Which importance score picks the best cubic operators

Example 1: ScCl₂⁺ (singlet), in 6-31G

ScCl₂⁺, bent to 120°. Its nuclei are fixed at these points, in Å:
Sc 0 0 0.686
Cl2 0 1.923 −0.424
Cl3 0 −1.923 −0.424
We keep 16 electrons in 34 localized RHF/6-31G orbitals, and freeze 38 core electrons. Filled in Hartree–Fock: 1 = σ(Sc–Cl2), 2 = σ(Sc–Cl3), 3 = sp(Cl2), 4 = px(Cl2), 5 = p(Cl2), 6 = sp(Cl3), 7 = px(Cl3), 8 = p(Cl3). Empty: 9 = sd(Sc), 10 = dxz(Sc), 11 = dz²(Sc), 12 = dxy(Sc), 13 = dyz(Sc), 14 = sd′(Sc). Outer (empty, and beyond the valence shells): 15–26 = s, px, py, pz, px′, py′, pz′, dxy, dyz, dz², dxz, dx²−y² on Sc; 27–30 = s, px, py, pz on Cl2; 31–34 = s, px, py, pz on Cl3.

H is the Hamiltonian in these orbitals, defined by its integrals rounded to doubles, and E₀ is its lowest singlet energy, in this finite basis and not the continuum. Energies are in millihartree, measured from the Hartree–Fock energy, rounded to −1678.52526 hartree. Hartree–Fock means the solution that our iterations reach, which need not be the lowest. Bounds are proved, rounding errors included, and other numbers are only computed. The bounds are rounded outwards, and the windows between them come from the printed numbers. A solve can stop short of its optimum, usually by under 0.1 millihartree, so two solves of the same program can differ slightly.

A lower bound L comes from a semidefinite program that writes H − L as a sum of squares, plus terms that vanish at this electron number and spin. The P, Q and G conditions supply the squares O†O in which O is a sum of terms a_p a_q (P), of terms a†_p a†_q (Q), or of terms a†_p a_q and a constant (G). The T2′ condition supplies (C + u)†(C + u) + (C + v)(C + v)†, whose three-body parts cancel. Here C is a sum of cubic terms a†_p a_q a_r, and u and v are sums of single annihilators. We use the doublet part of T2′, in which C has spin ½ and is a sum of terms E_pq a_r, where E_pq = a†_p↑ a_q↑ + a†_p↓ a_q↓. The dual program minimizes the energy over one- and two-electron density matrices that give the vanishing terms a zero mean and no allowed square a negative one. No real state need have these relaxed density matrices. A square's mean is a quadratic form in its coefficients, so each condition says that this form's matrix has no negative eigenvalue. To write it, we normal-order the terms with respect to Hartree–Fock, and count distinct products of spin-orbital operators as orthonormal.

An upper bound comes from a trial state, for which we try two or more choices of orbitals and starting point, suggested by a rough solve with T2′, and keep the most promising. Apart from the bound, we compute the state's second-order perturbation correction, from a random sample of its terms if there are too many to sum.

A selected-CI trial state of about 1 million determinants in natural orbitals gives E₀ ≤ −149.3, and second-order perturbation theory would lower its energy by 1.7. P, Q and G give E₀ ≥ −183.1, so the window between the bounds is 33.8 wide.

The whole T2′ matrix has rows for 34³ = 39304 index triples pqr. It gives E₀ ≥ −152.5, a window of 3.2. We now start from no triples, and add them in batches. In each round every score below proposes the remaining triples that it ranks highest, we solve with each proposal, and we keep the one that gains most. The batches' sizes are drawn at random, first as 2% to 4% of all triples and then as 45% to 90% of those that we have, and rounded to one figure. We stop once we have 97% of the whole matrix's gain, or when the next batch, before rounding, would take us past 70% of its triples. The triples pqr and prq go together, with the larger of their scores. We work out the scores with energies in hartree, and add 10⁻⁷ d_p d_q d_r to break ties. Here d_p is how far the trial state's occupation of p lies from Hartree–Fock's, and Γ_ps,qr = Σ_στ ⟨a†_pσ a†_sτ a_rτ a_qσ⟩ is the two-electron density matrix.
- product: d_p d_q d_r.
- occupied indices: how many of p, q and r are occupied in Hartree–Fock.
- exchange: the exchange integral (pq|qp) times d_r.
- integrals: the sum of (pq|sr)² over s ≠ r.
- amplitudes: the sum over s of the squared first-order amplitude (pq|sr)/(|f_p − f_q| + |f_s − f_r|), with f the diagonal of the spin-averaged Fock matrix, when q and r are occupied and p and s empty or the reverse.
- relaxed Γ: the sum of Γ_ps,qr² over s in the present relaxed density matrices, for p and s different from q and r.
- discrepancy: the sum over s of the squared difference between the present relaxed Γ_ps,qr and the trial state's.

In order of the orbitals, d = 0.029, 0.029, 0.015, 0.039, 0.034, 0.015, 0.039, 0.034, 0.006, 0.013, 0.018, 0.039, 0.041, 0.030, 0.003, 0.006, 0.005, 0.005, 0.000, 0.001, 0.001, 0.001, 0.001, 0.001, 0.000, 0.001, 0.007, 0.009, 0.007, 0.008, 0.007, 0.009, 0.007, 0.008.

Before trying a change, we find the lowest and the fifth-lowest eigenvalue of the enlarged T2′ matrix at the present relaxed density matrices, in thousandths. A negative eigenvalue is a violation, and any above −0.05 is shown as 0. For each proposal we also give its two highest triples, and its commonest patterns. A pattern such as e†ff says that p is an empty valence orbital and q and r are filled, and o is outer.

Round 1, with a batch of at most 2000 triples.
score | highest triples | patterns | lowest eigenvalue | fifth
product | (13,13,13) (4,13,13) | f†fe 25%, f†ff 22%, e†fe 14% | −5.0 | −3.1
occupied indices | (4,4,4) (4,7,4) | f†fe 28%, f†ff 26%, f†fo 22% | −5.7 | −2.0
exchange | (3,13,3) (6,13,6) | o†fo 18%, o†oo 14%, o†eo 12% | −3.0 | −0.9
integrals | (12,14,12) (10,14,10) | o†oo 17%, e†eo 15%, f†fo 14% | −3.1 | −1.9
amplitudes | (12,4,4) (12,7,7) | f†eo 35%, f†oo 21%, o†ff 20% | −4.2 | −2.9
relaxed Γ | (12,8,7) (12,5,4) | f†eo 28%, o†ff 20%, e†ff 14% | −7.7 | −3.7
discrepancy | (7,8,7) (4,5,4) | o†ff 21%, f†eo 18%, e†ff 14% | −8.6 | −5.3
Gains (here and below, from the unrounded bounds), largest first: discrepancy 8.3, relaxed Γ 7.2, amplitudes 6.3, integrals 2.7, exchange 1.1, occupied indices 0.82, product 0.55.
The best proposal makes 2000 triples and gives E₀ ≥ −174.8, a window of 25.5.

Round 2, with a batch of at most 1000 triples.
score | highest triples | patterns | lowest eigenvalue | fifth
product | (13,13,13) (4,13,13) | f†ff 31%, f†fe 30%, e†fe 19% | −3.2 | −1.7
occupied indices | (7,4,4) (4,7,7) | f†ff 38%, f†fe 35%, f†fo 18% | −1.9 | −1.4
exchange | (10,13,10) (11,13,11) | o†fo 30%, o†eo 18%, f†fo 11% | −3.2 | −2.0
integrals | (10,14,10) (11,14,11) | e†eo 19%, o†oo 17%, o†fo 15% | −3.1 | −1.6
amplitudes | (10,4,4) (10,7,7) | f†eo 41%, f†oo 30%, o†ff 16% | −3.6 | −2.9
relaxed Γ | (29,4,1) (33,7,2) | f†eo 30%, o†ff 18%, f†oo 17% | −4.0 | −2.8
discrepancy | (11,2,2) (11,1,1) | o†ff 29%, f†oo 19%, e†fe 16% | −3.3 | −2.1
Gains, largest first: relaxed Γ 5.5, amplitudes 5.1, discrepancy 5.1, integrals 4.1, exchange 3.3, occupied indices 2.1, product 1.9.
The best proposal makes 3000 triples and gives E₀ ≥ −169.3, a window of 20.0.

Round 3, with a batch of at most 2000 triples.
score | highest triples | patterns | lowest eigenvalue | fifth
product | (13,13,13) (4,13,13) | f†ff 17%, f†fo 15%, f†fe 15% | −2.7 | −2.2
occupied indices | (7,4,4) (4,7,7) | f†fo 49%, f†fe 20%, f†ff 19% | −1.9 | −1.5
exchange | (10,13,10) (11,13,11) | o†fo 22%, o†oo 16%, o†eo 15% | −3.4 | −2.6
integrals | (10,14,10) (11,14,11) | o†oo 25%, e†eo 16%, f†fo 13% | −3.5 | −2.6
amplitudes | (2,17,17) (1,17,17) | f†oo 48%, f†eo 35%, o†ff 13% | −1.7 | −1.3
relaxed Γ | (12,5,5) (12,8,8) | f†oo 30%, f†eo 27%, o†ff 17% | −2.3 | −1.5
discrepancy | (14,14,1) (14,14,2) | f†oo 29%, o†ff 22%, f†eo 14% | −2.7 | −1.9
Gains, largest first: integrals 6.9, exchange 6.2, discrepancy 4.3, relaxed Γ 3.7, product 3.3, occupied indices 3.0, amplitudes 2.4.
The best proposal makes 5000 triples and gives E₀ ≥ −162.5, a window of 13.2.

Round 4, with a batch of at most 4000 triples.
score | highest triples | patterns | lowest eigenvalue | fifth
product | (4,13,13) (12,13,13) | f†fo 20%, e†fo 15%, o†fe 14% | −2.3 | −1.8
occupied indices | (7,4,4) (4,7,7) | f†fo 53%, o†ff 17%, f†fe 11% | −1.7 | −1.3
exchange | (33,33,4) (29,29,7) | o†fo 24%, o†eo 16%, o†fe 10% | −2.0 | −1.6
integrals | (2,30,2) (1,34,1) | o†oo 21%, o†eo 17%, e†fo 10% | −1.6 | −1.2
amplitudes | (2,17,17) (1,17,17) | f†oo 54%, f†eo 29%, o†ff 14% | −1.4 | −1.0
relaxed Γ | (12,8,8) (12,5,5) | f†oo 36%, f†eo 22%, o†ff 14% | −2.3 | −1.5
discrepancy | (12,8,8) (12,5,5) | f†oo 38%, o†ff 16%, f†eo 13% | −2.5 | −1.4
Gains, largest first: relaxed Γ 4.8, integrals 4.5, discrepancy 4.3, exchange 4.2, product 4.0, occupied indices 3.2, amplitudes 3.1.
The best proposal makes 9000 triples and gives E₀ ≥ −157.6, a window of 8.3.

Round 5, with a batch of at most 6000 triples.
score | highest triples | patterns | lowest eigenvalue | fifth
product | (12,13,13) (13,12,4) | f†fo 18%, o†fo 12%, e†fo 12% | −1.4 | −1.2
occupied indices | (7,4,4) (4,7,7) | f†fo 33%, o†fo 16%, e†fo 14% | −1.2 | −1.0
exchange | (33,33,4) (29,29,7) | o†fo 25%, o†eo 17%, o†fe 11% | −1.2 | −1.0
integrals | (2,30,2) (1,34,1) | o†oo 25%, o†eo 19%, o†fo 13% | −1.1 | −0.9
amplitudes | (4,19,16) (7,19,16) | f†oo 24%, f†fo 17%, o†fe 10% | −1.3 | −1.0
relaxed Γ | (6,20,20) (3,20,20) | f†oo 17%, o†fe 15%, f†fo 14% | −1.3 | −1.0
discrepancy | (11,14,3) (11,14,6) | o†fe 18%, f†fo 16%, f†oo 12% | −1.4 | −1.2
Gains, largest first: discrepancy 3.5, exchange 3.4, integrals 3.4, relaxed Γ 3.4, product 2.9, occupied indices 2.7, amplitudes 2.6.
The best proposal makes 14999 triples and gives E₀ ≥ −154.2, a window of 4.9.

Round 6, with a batch of at most 9000 triples.
score | highest triples | patterns | lowest eigenvalue | fifth
product | (14,13,13) (13,14,12) | o†fo 21%, o†eo 18%, o†oo 10% | −0.4 | −0.3
occupied indices | (8,5,4) (4,8,8) | o†fo 60%, e†fo 12%, f†fo 11% | −0.4 | −0.3
exchange | (15,15,13) (19,19,13) | o†fo 29%, o†eo 22%, o†oo 17% | −0.4 | −0.4
integrals | (11,24,4) (11,24,7) | o†oo 32%, o†eo 23%, o†fo 17% | −0.4 | −0.4
amplitudes | (2,32,23) (1,23,16) | o†fo 20%, o†eo 17%, f†fo 10% | −0.4 | −0.3
relaxed Γ | (17,32,2) (17,28,1) | o†fo 30%, o†eo 14% | −0.4 | −0.4
discrepancy | (7,26,14) (4,26,14) | o†fo 34%, o†eo 12%, o†oo 11% | −0.4 | −0.4
Gains, largest first: relaxed Γ 1.4, discrepancy 1.4, exchange 1.3, integrals 1.3, product 1.1, amplitudes 1.1, occupied indices 1.0.
The best proposal makes 23998 triples and gives E₀ ≥ −152.8, a window of 3.5.

So 61% of the triples gain 30.3 of the possible 30.6, or 99%.

Example 2: ClF at 1.90 Å (singlet), in 6-31G

The definitions and methods carry over from above, with every symbol now referring to this example.

ClF, with its nuclei 1.90 Å apart along z. We keep 14 electrons in 16 localized RHF/6-31G orbitals, and freeze 12 core electrons. Filled in Hartree–Fock: 1 = s(Cl), 2 = px(Cl), 3 = py(Cl), 4 = σ(Cl–F), 5 = s(F), 6 = px(F), 7 = py(F). Empty: 8 = σ*(Cl–F). Outer (empty, and beyond the valence shells): 9–12 = s, px, py, pz on Cl; 13–16 = s, px, py, pz on F.

Energies are in millihartree, measured from the Hartree–Fock energy, rounded to −558.76344 hartree.

A selected-CI trial state of about 400,000 determinants in localized orbitals gives E₀ ≤ −205.4, and second-order perturbation theory would lower its energy by 0.02. P, Q and G give E₀ ≥ −238.0, so the window between the bounds is 32.6 wide.

The whole T2′ matrix has rows for 16³ = 4096 index triples pqr. It gives E₀ ≥ −206.4, a window of 1.0. We now start from no triples, and add them in batches.
- occupied annihilators: how many of q and r are occupied in Hartree–Fock.
- trial Γ: the sum of Γ_ps,qr² over s in the trial state, for p and s different from q and r.
- eigenvectors: the squared coefficient of the triple in the ten lowest eigenvectors of the whole T2′ matrix at the present relaxed density matrices, each weighted by the size of its eigenvalue, and averaged over pqr and prq.
- random: a random number.

In order of the orbitals, d = 0.016, 0.013, 0.013, 0.136, 0.015, 0.016, 0.016, 0.148, 0.007, 0.011, 0.011, 0.004, 0.009, 0.015, 0.015, 0.008.

Round 1, with a batch of at most 90 triples.
score | highest triples | patterns | lowest eigenvalue | fifth
product | (8,8,8) (4,8,8) | f†fe 24%, e†fe 16%, f†ff 14% | 0 | 0
occupied annihilators | (8,4,4) (4,4,4) | f†ff 60%, e†ff 31% | 0 | 0
integrals | (5,8,5) (7,8,7) | f†ff 29%, f†fo 27%, o†fo 13% | −0.5 | 0
relaxed Γ | (4,8,8) (8,4,4) | o†ff 38%, f†oo 27%, e†ff 16% | 0 | 0
trial Γ | (4,8,8) (8,4,4) | o†ff 36%, f†oo 27%, f†eo 18% | 0 | 0
eigenvectors | (4,8,4) (4,8,8) | f†ff 45%, f†fe 29% | −2.1 | 0
random | (16,6,2) (2,12,10) | f†fo 27%, o†fo 20%, f†oo 16% | 0 | 0
Gains (here and below, from the unrounded bounds), largest first: eigenvectors 0.06, integrals 0.01, product 0.00, occupied annihilators 0.00, relaxed Γ 0.00, trial Γ 0.00, random 0.00.
The best proposal makes 89 triples and gives E₀ ≥ −238.0, a window of 32.6.

Round 2, with a batch of at most 70 triples.
score | highest triples | patterns | lowest eigenvalue | fifth
product | (8,8,7) (7,8,8) | f†fe 17%, e†ff 14%, e†fe 14% | −1.6 | −0.2
occupied annihilators | (8,7,4) (8,6,4) | f†ff 49%, e†ff 39%, o†ff 12% | −2.1 | 0
integrals | (5,5,4) (16,16,8) | f†fo 34%, f†ff 30%, o†fo 17% | −1.6 | −0.2
relaxed Γ | (15,7,4) (14,6,4) | o†ff 43%, e†ff 19%, f†eo 17% | −2.7 | −0.4
trial Γ | (14,6,4) (15,7,4) | o†ff 43%, f†oo 29%, e†ff 13% | −2.9 | −0.5
eigenvectors | (7,15,7) (6,14,6) | f†fo 35%, f†ff 19%, f†fe 17% | −3.1 | −0.2
random | (3,7,1) (6,9,4) | o†fo 23%, f†fo 17%, f†oo 16% | −0.4 | 0
Gains, largest first: eigenvectors 0.55, trial Γ 0.51, relaxed Γ 0.34, integrals 0.33, occupied annihilators 0.15, product 0.14, random 0.03.
The best proposal makes 158 triples and gives E₀ ≥ −237.4, a window of 32.0.

Round 3, with a batch of at most 100 triples.
score | highest triples | patterns | lowest eigenvalue | fifth
product | (8,8,7) (7,8,8) | f†ff 14%, e†ff 12%, e†eo 12% | −0.7 | −0.3
occupied annihilators | (8,7,4) (8,6,4) | f†ff 49%, e†ff 34%, o†ff 16% | −2.3 | −0.2
integrals | (5,5,4) (16,16,8) | o†oo 27%, o†fo 22%, f†fo 20% | −1.8 | −0.4
relaxed Γ | (14,6,4) (15,7,4) | o†ff 38%, f†oo 28%, f†eo 16% | −3.4 | −1.5
trial Γ | (14,6,4) (15,7,4) | o†ff 38%, f†oo 32%, f†eo 16% | −3.0 | −1.5
eigenvectors | (3,11,1) (2,10,1) | f†fo 32%, o†fo 20%, f†ff 14% | −1.5 | −0.7
random | (15,6,3) (13,8,3) | o†fo 24%, f†fo 22%, f†oo 15% | −0.6 | −0.1
Gains, largest first: relaxed Γ 2.8, trial Γ 2.6, eigenvectors 0.83, integrals 0.82, occupied annihilators 0.62, product 0.19, random 0.19.
The best proposal makes 258 triples and gives E₀ ≥ −234.6, a window of 29.2.

Round 4, with a batch of at most 200 triples.
score | highest triples | patterns | lowest eigenvalue | fifth
product | (8,8,7) (7,8,8) | f†ff 24%, f†fe 16%, o†fe 13% | −2.4 | −1.0
occupied annihilators | (4,7,4) (7,4,4) | f†ff 57%, o†ff 27%, e†ff 16% | −2.9 | −0.8
integrals | (5,5,4) (16,16,8) | o†fo 30%, f†fo 26%, o†oo 14% | −3.1 | −1.8
relaxed Γ | (7,16,15) (6,16,14) | o†ff 32%, f†eo 22%, f†oo 20% | −7.2 | −3.0
trial Γ | (6,16,14) (7,16,15) | o†ff 25%, f†oo 21%, f†eo 16% | −6.9 | −3.2
eigenvectors | (8,9,8) (1,4,1) | f†fo 30%, f†ff 20%, o†fo 16% | −3.4 | −2.1
random | (2,13,9) (2,14,3) | o†fo 26%, f†fo 16%, o†oo 16% | −1.9 | −0.7
Gains, largest first: trial Γ 12.4, relaxed Γ 11.9, integrals 7.5, eigenvectors 4.0, product 2.5, occupied annihilators 2.1, random 1.2.
The best proposal makes 457 triples and gives E₀ ≥ −222.2, a window of 16.8.

Round 5, with a batch of at most 400 triples.
score | highest triples | patterns | lowest eigenvalue | fifth
product | (8,8,7) (8,8,6) | f†ff 25%, f†fe 15%, f†fo 12% | −2.8 | −1.4
occupied annihilators | (4,7,4) (7,4,4) | f†ff 66%, o†ff 29% | −2.8 | −1.3
integrals | (5,5,4) (16,16,8) | f†fo 28%, o†fo 26%, o†oo 21% | −3.0 | −1.8
relaxed Γ | (16,7,7) (16,6,6) | f†oo 40%, o†ff 32% | −3.4 | −1.7
trial Γ | (14,13,6) (9,5,1) | f†oo 29%, o†ff 27%, f†eo 12% | −3.5 | −1.5
eigenvectors | (7,7,3) (6,6,2) | f†fo 26%, o†fo 26%, f†ff 24% | −4.4 | −2.9
random | (1,16,15) (11,14,4) | o†fo 24%, f†fo 16%, o†oo 15% | −1.4 | −0.8
Gains, largest first: integrals 8.8, relaxed Γ 6.9, eigenvectors 6.8, trial Γ 6.7, occupied annihilators 3.3, product 2.9, random 2.7.
The best proposal makes 857 triples and gives E₀ ≥ −213.4, a window of 8.0.

Round 6, with a batch of at most 700 triples.
score | highest triples | patterns | lowest eigenvalue | fifth
product | (7,8,4) (6,8,4) | f†fo 18%, f†ff 14%, e†fo 11% | −1.7 | −1.4
occupied annihilators | (7,4,4) (6,4,4) | o†ff 44%, f†ff 35% | −1.6 | −1.4
integrals | (8,9,1) (11,12,3) | o†fo 23%, f†fo 18%, o†oo 16% | −1.9 | −1.5
relaxed Γ | (9,6,2) (9,7,3) | f†oo 38%, o†ff 30% | −1.7 | −1.5
trial Γ | (9,5,1) (12,2,1) | f†oo 30%, o†ff 26%, f†fo 10% | −1.7 | −1.4
eigenvectors | (6,8,4) (7,8,4) | o†fo 31%, f†fo 18%, f†ff 16% | −2.6 | −2.0
random | (2,13,11) (16,12,6) | o†fo 27%, f†fo 20%, f†oo 12% | −1.1 | −0.6
Gains, largest first: relaxed Γ 5.6, trial Γ 5.6, occupied annihilators 4.8, integrals 4.1, eigenvectors 2.8, product 2.4, random 2.0.
The best proposal makes 1556 triples and gives E₀ ≥ −207.8, a window of 2.4.

Round 7, with a batch of at most 1000 triples.
score | highest triples | patterns | lowest eigenvalue | fifth
product | (6,8,7) (8,7,6) | f†fo 26%, f†ff 22%, o†fo 12% | −1.2 | −0.9
occupied annihilators | (8,7,6) (4,7,6) | f†fo 32%, f†ff 23%, o†fo 19% | −1.1 | −0.8
integrals | (8,9,1) (9,9,3) | o†fo 35%, o†oo 20%, f†fo 19% | −1.2 | −1.0
relaxed Γ | (14,1,1) (15,1,1) | o†fo 30%, f†fo 26%, f†ff 14% | −1.1 | −1.0
trial Γ | (5,8,7) (5,8,6) | o†fo 32%, f†fo 28%, f†ff 11% | −1.1 | −0.8
eigenvectors | (6,6,2) (7,7,3) | o†fo 34%, f†fo 21%, o†oo 16% | −1.4 | −1.2
random | (9,10,4) (13,10,6) | o†fo 31%, f†fo 25%, o†oo 15% | −0.7 | −0.5
Gains, largest first: integrals 1.3, relaxed Γ 1.2, eigenvectors 1.2, trial Γ 1.1, product 0.95, occupied annihilators 0.91, random 0.69.
The best proposal makes 2556 triples and gives E₀ ≥ −206.5, a window of 1.1.

So 62% of the triples gain 31.5 of the possible 31.6, or 100%.